Casimir inequalities for the spin-(5/2, ½, 5/2) Heisenberg chain of linked isosceles triangles

Each cell n ∈ ℤ has spins aₙ, bₙ and cₙ of lengths 5/2, ½ and 5/2 (ħ = 1), and

H = Σₙ [4 (aₙ·bₙ + bₙ·cₙ) + 6 aₙ·cₙ + 3 cₙ·aₙ₊₁].

Bound the ground-state energy per cell, e, in exact rationals by adding angular momenta.

Bounds and percentage ranges are rounded outwards (lower ends down, upper ends up), but a fraction's decimal after ≈ is rounded to the nearest. The gap and percentages come from the printed bounds.

Averaged over n, let x = ⟨aₙ·bₙ + bₙ·cₙ⟩/2, y = ⟨aₙ·cₙ⟩ and z = ⟨cₙ·aₙ₊₁⟩, so that e = 8x + 6y + 3z. A block here is two groups of spins, with one coupling inside each and one between them. The pairs in a group of total length A add up to [A(A + 1) − Σs(s + 1)]/2, and groups of lengths A ≥ B have a scalar product in [−B(A + 1), AB]. A block's lowest level, averaged over its images under the lattice's symmetries, is a linear inequality on the means, and a linear program combines these.

Single bonds give x ≥ −7/4, y ≥ −35/4 and z ≥ −35/4, so e ≥ −14 − 105/2 − 105/4 = −371/4 = −92.75.

Blocks of three spins:
- (a₁ + b₁ + c₁)² ≥ 3/4 (spin ½ or more) puts its three pairs' sum at or above (3/4 − 2×35/4 − 3/4)/2, so 2x + y ≥ −35/4 (the last optimum had −49/4).
- With a₁ + c₁ of length 0, 1, 2, 3, 4 or 5, 4 b₁·(a₁ + c₁) + a₁·c₁ is at least −35/4, −47/4, −47/4, −43/4, −35/4 or −23/4, so 8x + y ≥ −47/4 (was −91/4).
- c₁·(a₁ + a₂) ≥ −5/2×(5 + 1), so y + z ≥ −15 (was −35/2).
Then e = (8/3)(2x + y) + (1/3)(8x + y) + 3(y + z) ≥ −70/3 − 47/12 − 45 = −289/4 = −72.25. An optimal point is x = −1/2, y = −31/4, z = −29/4. Such blocks of four, five or six gain nothing in x, y and z alone.

Bring in the uncoupled p = ⟨bₙ·aₙ₊₁ + cₙ·bₙ₊₁⟩/2 and q = ⟨aₙ·aₙ₊₁ + cₙ·cₙ₊₁⟩/2, which must cancel in the end:
- With a₁ + b₁ + a₂ of length ½, 3/2, 5/2, 7/2, 9/2 or 11/2, 11 c₁·(a₁ + b₁ + a₂) + 5 (a₁·b₁ + a₁·a₂ + b₁·a₂) is at least −63, −94, −120, −130, −135 or −135, so 16x + 11y + 11z + 5p + 5q ≥ −135.
- With a₁ + b₁ of length 2 or 3, −6 a₂·(a₁ + b₁) + 5 a₁·b₁ is at least −30 − 35/4 = −155/4 or −45 + 25/4 = −155/4, so 5x − 6p − 6q ≥ −155/4.
Then e = 3(2x + y) + (12/121)(16x + 11y + 11z + 5p + 5q) + (10/121)(5x − 6p − 6q) + (21/11)(y + z) ≥ −105/4 − 1620/121 − 775/242 − 315/11 = −3145/44 ≈ −71.4773. An optimal point is x = −5/44, y = −375/44, z = −285/44, p = 5/44, q = 25/4.

All two-group blocks of up to six among seven consecutive spins (ordered a₁, b₁, c₁, a₂, …), with 12 unknowns, give e ≥ −71.4547 from 9 inequalities, a separate certificate that is not printed. The uncoupled p and q were picked with hindsight, by trying subsets of the means in this program's certificate.

From above, take products of blocks in which two groups at full length are coupled to their least total spin. The projection theorem gives the moments, and a bond between blocks has their product. Periods of 1, 2 and 3 cells were searched.
- Single spins, repeated every cell: point a₁ up and b₁, c₁ down. Then x = (−5/4 + 5/4)/2 = 0, y = −25/4 and z = −25/4, so e ≤ −225/4 = −56.25.
- Pairs: nothing lower was found.
- Up to five spins, repeated every three cells: couple a₁ + b₁ + a₂ (spin 11/2) with c₁ + b₂ (spin 3) to total spin 5/2, pointing up, so that, for example, ⟨b₁·b₂⟩ = −13/44, ⟨a₁·c₁⟩ = −325/44, ⟨a₁·b₂⟩ = −65/44, ⟨bᶻ₁⟩ = 65/154, ⟨aᶻ₁⟩ = 325/154, ⟨cᶻ₁⟩ = −25/14 and ⟨bᶻ₂⟩ = −5/14; couple c₂ + b₃ + c₃ (spin 11/2) with a₃ to total spin 3, pointing down, so that, for example, ⟨a₃·b₃⟩ = −65/44, ⟨c₂·a₃⟩ = −325/44, ⟨bᶻ₃⟩ = −39/88, ⟨cᶻ₂⟩ = −195/88 and ⟨aᶻ₃⟩ = 15/8. Then x = (2×5/4 − 3×65/44 + 975/1232)/6 = −1405/7392, y = (−2×325/44 − 63375/13552)/3 = −263575/40656 and z = (−2×325/44 − 63375/13552)/3 = −263575/40656, so e ≤ −2433995/40656 ≈ −59.8680.

Numerically, locally translation-invariant density matrices on 7 spins certify e ≥ −68.853 (3 s for the best cluster tried), and a matrix-product state of bond dimension 32 certifies e ≤ −66.332 (3 s). The gap between the rational bounds −71.4547 (from all two-group blocks) and −2433995/40656 is 11.6, about 17% of |e| ≈ 66.332. By the numerical bounds, the rational lower bound's own error is 22 to 45% of that gap.

The matrix-product state has x = −0.1614, y = −7.6450, z = −6.3905, p = 0.1317 and q = 5.2769 (uncertified). Its excess over −3145/44, which includes its own error, is the sum of each inequality's slack times its multiplier:

inequality | slack | multiplier | product
2x + y ≥ −35/4 | 0.7822 | 3 | 2.3466
16x + 11y + 11z + 5p + 5q ≥ −135 | 5.0701 | 12/121 | 0.5028
5x − 6p − 6q ≥ −155/4 | 5.4914 | 10/121 | 0.4538
y + z ≥ −15 | 0.9645 | 21/11 | 1.8413

These products, from the rounded means, add up to 5.1445.

With coupling J on the z bonds, e = 8x + 6y + Jz. Leaving out the uncoupled pairs, the inequalities above give:

J | optimal x, y, z | e ≥
0 to 2 | 0, −35/4, −25/4 | −105/2 − (25/4)J
2 to 5 | −1/2, −31/4, −29/4 | −101/2 − (29/4)J
5 to 24 | −11/16, −25/4, −35/4 | −43 − (35/4)J